Weighted clusters for the spin-1/2 Heisenberg model on a partly bond-decorated triakis triangular lattice, J = (1, 1, 1)

Spins 1/2 sit on the infinite triakis triangular lattice with an extra site on each bond of one kind. Its 2D cell has nine sites (A, B1, B2, C1 to C6), and A(1,0) is A shifted by (1,0) cells. Each cell's 15 bonds form three symmetry classes:
class 1, J₁ = 1: A–A(1,0), A–A(0,1), A–A(1,−1) (original bonds, making a connected net)
class 2, J₂ = 1: A–C1, A–C2, A–C3, A–C4, A–C5, A–C6 (making six-arm stars)
class 3, J₃ = 1: B1–C1, B1–C2(−1,0), B1–C3(0,−1), B2–C4, B2–C5(1,0), B2–C6(0,1) (making three-arm stars)
H = Σ J Sᵢ·Sⱼ counts each bond once, with ħ = 1. Bound the ground-state energy per site, e.

Bounds are rounded outwards (lower ones down, upper ones up). Unless stated otherwise, gaps and percentages come from the printed numbers.

Let c₁, c₂, c₃ be the means of ⟨S·S⟩ over each class. Then e = (1/3)c₁ + (2/3)c₂ + (2/3)c₃. Adding angular momenta shows 3c₃ ≥ −5/4 on a three-arm star (B1, C1, C2(−1,0), C3(0,−1)), 6c₂ ≥ −2 on a six-arm star (A, C1, C2, C3, C4, C5, C6) and 6c₁ + 6c₂ ≥ −7/2 on a twelve-arm star. Multiplying by 2/9, 1/18 and 1/18 and summing gives e ≥ −0.5834.

Any state bounds e from above. These repeat a unit along the given cell vectors, perhaps with commuting or disjoint gates on top, so that interval arithmetic can evaluate them on the infinite lattice.
optimized unit | repeated by | e ≤
27 unentangled spins | (1,1) (1,−2) | −0.3005
27 spins with 45 commuting gates exp(−iθSᶻSᶻ), one a bond, in local axes | (1,1) (1,−2) | −0.4239
one 14-site and one 13-site cluster | (1,0) (1,−3) | −0.4108
one 15-site and three 4-site clusters joined by five 4-site gates | (1,1) (1,−2) | −0.4402

For Anderson's cluster bound, spread one cell's total couplings, 3 for c₁, 6 for c₂ and 6 for c₃, over the matching terms in a cluster, to make an operator W. Averaged over its symmetry copies, ⟨W⟩ = 9e in the ground state, so e ≥ λ/9 for its lowest eigenvalue λ. The weights can be tuned, and other terms added with weights that cancel over equivalent places, since neither changes that average. These are six of 50 clusters tried with tuned weights, each the best trade-off of bound and simplicity in its size range, except III, picked as a weaker contrast:
I, B1 with its three neighbours and three further sites: B1, C1, C2(−1,0), C3(0,−1), A, A(−1,0), A(0,−1)
II, C1 with its two neighbours and six further sites: C1, B1, A, A(−1,0), A(0,−1), C2(−1,0), C3(0,−1), C5, C6
III, a class-1 triangle with three of its 27 neighbours and three further sites: A, A(1,0), A(0,1), C1, C2(1,0), C3(0,1), B1, B1(2,0), B1(0,2)
IV, C1 with its two neighbours and eight further sites: C1, B1, A, A(−1,0), A(0,−1), C2(−1,0), C3(0,−1), C5, C6, C2, C3
V, C1 with its two neighbours and nine further sites: C1, B1, A, C4, A(−1,0), A(0,−1), C2(−1,0), C3(0,−1), C5, C6, C2, C3
VI, C1 with its two neighbours and eleven further sites: C1, B1, A, C4, A(−1,0), A(0,−1), C2(−1,0), C3(0,−1), A(1,−1), A(−1,1), C5, C6, C2, C3

The table has certified lower bounds on e, with the number of free weights in brackets. The gap is from a row's best bound to the best trial state's energy, relative to that energy's magnitude, 0.4402.
cluster | sites | bonds by class | equal weights | tuned weights | added pair terms | added four-site terms | gap | seconds
I | 7 | 3+3+3 | −0.6055 | none free | none free | none free | 38% | <0.1
II | 9 | 3+5+3 | −0.5693 | −0.5320 (4) | −0.5246 (9) | −0.5236 (45) | 19% | 0.5
III | 9 | 3+3+3 | −0.7181 | none free | none free | none free | 63% | <0.1
IV | 11 | 3+7+3 | −0.5330 | −0.5122 (5) | −0.5000 (14) | −0.4973 (74) | 13% | 8
V | 12 | 3+8+3 | −0.5316 | −0.5074 (6) | −0.4906 (19) | not run | 11% | 0.6
VI | 14 | 7+8+3 | −0.5513 | −0.5050 (8) | −0.4792 (28) | not run | 8.9% | 4
On VI, tuned weights close 42% of the gap from −0.5513 and added pair terms 23%. The 7 sites of I beat the 9 of III by 0.1126.

Number the sites of VI from 1 to 14. Each row's terms share its weight evenly.
for | terms | equal weight | mean in a ground state of that W | tuned weight
c₁ | 3–5, 3–6 | 6/7 | 0.073 | 1.96
c₁ | 3–9, 3–10 | 6/7 | −0.174 | 0.35
c₁ | 5–6 | 3/7 | 0.029 | 0.51
c₁ | 5–10, 6–9 | 6/7 | −0.470 | 0.18
c₂ | 1–3 | 0.75 | −0.208 | 1.48
c₂ | 3–4 | 0.75 | −0.338 | 0.63
c₂ | 3–11, 3–12 | 1.5 | −0.338 | 1.26
c₂ | 3–13, 3–14 | 1.5 | −0.338 | 1.26
c₂ | 5–7, 6–8 | 1.5 | −0.455 | 1.37
c₃ | 1–2 | 2 | −0.457 | 2.17
c₃ | 2–7, 2–8 | 4 | −0.366 | 3.83
Equal weights let c₁ be −0.470 on 5–10 but 0.073 on the equivalent 3–5. Tuning gives these two terms the weights 0.090 and 0.98, and both means become −0.136 in a mixture of the tuned W's lowest states. For total Sᶻ = 1, 2, 3, 4, 5, W's lowest levels are −4.5458, −4.5458, −4.5458, −4.5440, −4.1590, and no other sector goes below the least of them. With these rounded weights, interval Cholesky factorization proves W ≥ −4.5458, so e ≥ −0.5051. The table's −0.5050 comes from a separate certificate, with the weights tuned to seven decimals.

That optimum still tells apart operators that the lattice makes equivalent. Added terms equalize the sets (a), (b) and (c) in turn, each the best of up to four tried, using eleven of the 20 further free weights.
set | added terms | mean just before its turn | weight
(a) | S·S on 1–5, 1–6 | −0.022 | 0.19
(a) | S·S on 3–7, 3–8 | −0.054 | −0.7
(a) | S·S on 5–8, 6–7 | −0.084 | −0.58
(a) | S·S on 5–11, 6–12 | 0.092 | 0.25
(a) | S·S on 9–12, 10–11 | 0.158 | 0.53
(a) | S·S on 9–13, 10–14 | 0.158 | 0.31
(b) | S·S on 1–11, 1–12 | 0.162 | −0.67
(b) | S·S on 4–13, 4–14 | 0.228 | 0.24
(b) | S·S on 11–14, 12–13 | 0.228 | 0.43
(c) | S·S on 1–9, 1–10 | 0.019 | −0.12
(c) | S·S on 4–9, 4–10 | 0.131 | 0.09
(c) | S·S on 5–12, 6–11 | 0.030 | −0.1
(c) | S·S on 5–14, 6–13 | 0.135 | 0.2
(c) | S·S on 7–10, 8–9 | −0.010 | −0.07
The eleven earlier weights are now 1.49, 1.27, 0.08, 0.16, 1.47, 0.63, 1.62, 1.52, 0.76, 2.22, 3.78. With this rounding, W ≥ −4.3399, so e ≥ −0.4823, a gain of 0.0228. With unrounded weights, the three steps bring 81%, 8% and 11% of the gain. The table's −0.4792 comes from a separate certificate, with all 28 free weights tuned to seven decimals.

The best lower bound is the table's entry for VI with added pair terms, whose certificate isn't printed. So −0.4792 ≤ e ≤ −0.4402, which is 0.1397 to 0.1787 below the unentangled state's −0.3005.
uncertified mean | optimum of cluster VI | best trial state | difference × coefficient in e
c₁ | −0.1159 | 0.0492 | 0.0550
c₂ | −0.2717 | −0.2939 | −0.0148
c₃ | −0.3892 | −0.3911 | −0.0013
The last column adds up to 0.0389, which differs from cluster VI's gap of 0.0390 owing to rounding.

Retuning cluster V, without added terms, at other values of J₃ gives these bounds, beside its uncertified means:
J₃ | e ≥ | c₁ | c₂ | c₃
0.25 | −0.3227 | −0.18 | −0.31 | −0.34
0.5 | −0.3816 | −0.18 | −0.30 | −0.37
0.75 | −0.4437 | −0.18 | −0.29 | −0.38
1.25 | −0.5722 | −0.17 | −0.28 | −0.39
1.5 | −0.6378 | −0.17 | −0.28 | −0.40
2 | −0.7704 | −0.17 | −0.27 | −0.40
Used as a trial state at another J₃, the original ground state has energy e + ((2/3)c₃)(J₃ − 1), which can't be below that row's bound. Since e ≤ −0.4402, J₃ = 2 gives c₃ ≥ (−0.7704 + 0.4402)/(2/3) ≥ −0.496 and J₃ = 0.25 gives c₃ ≤ (−0.3227 + 0.4402)/(−0.5) ≤ −0.235.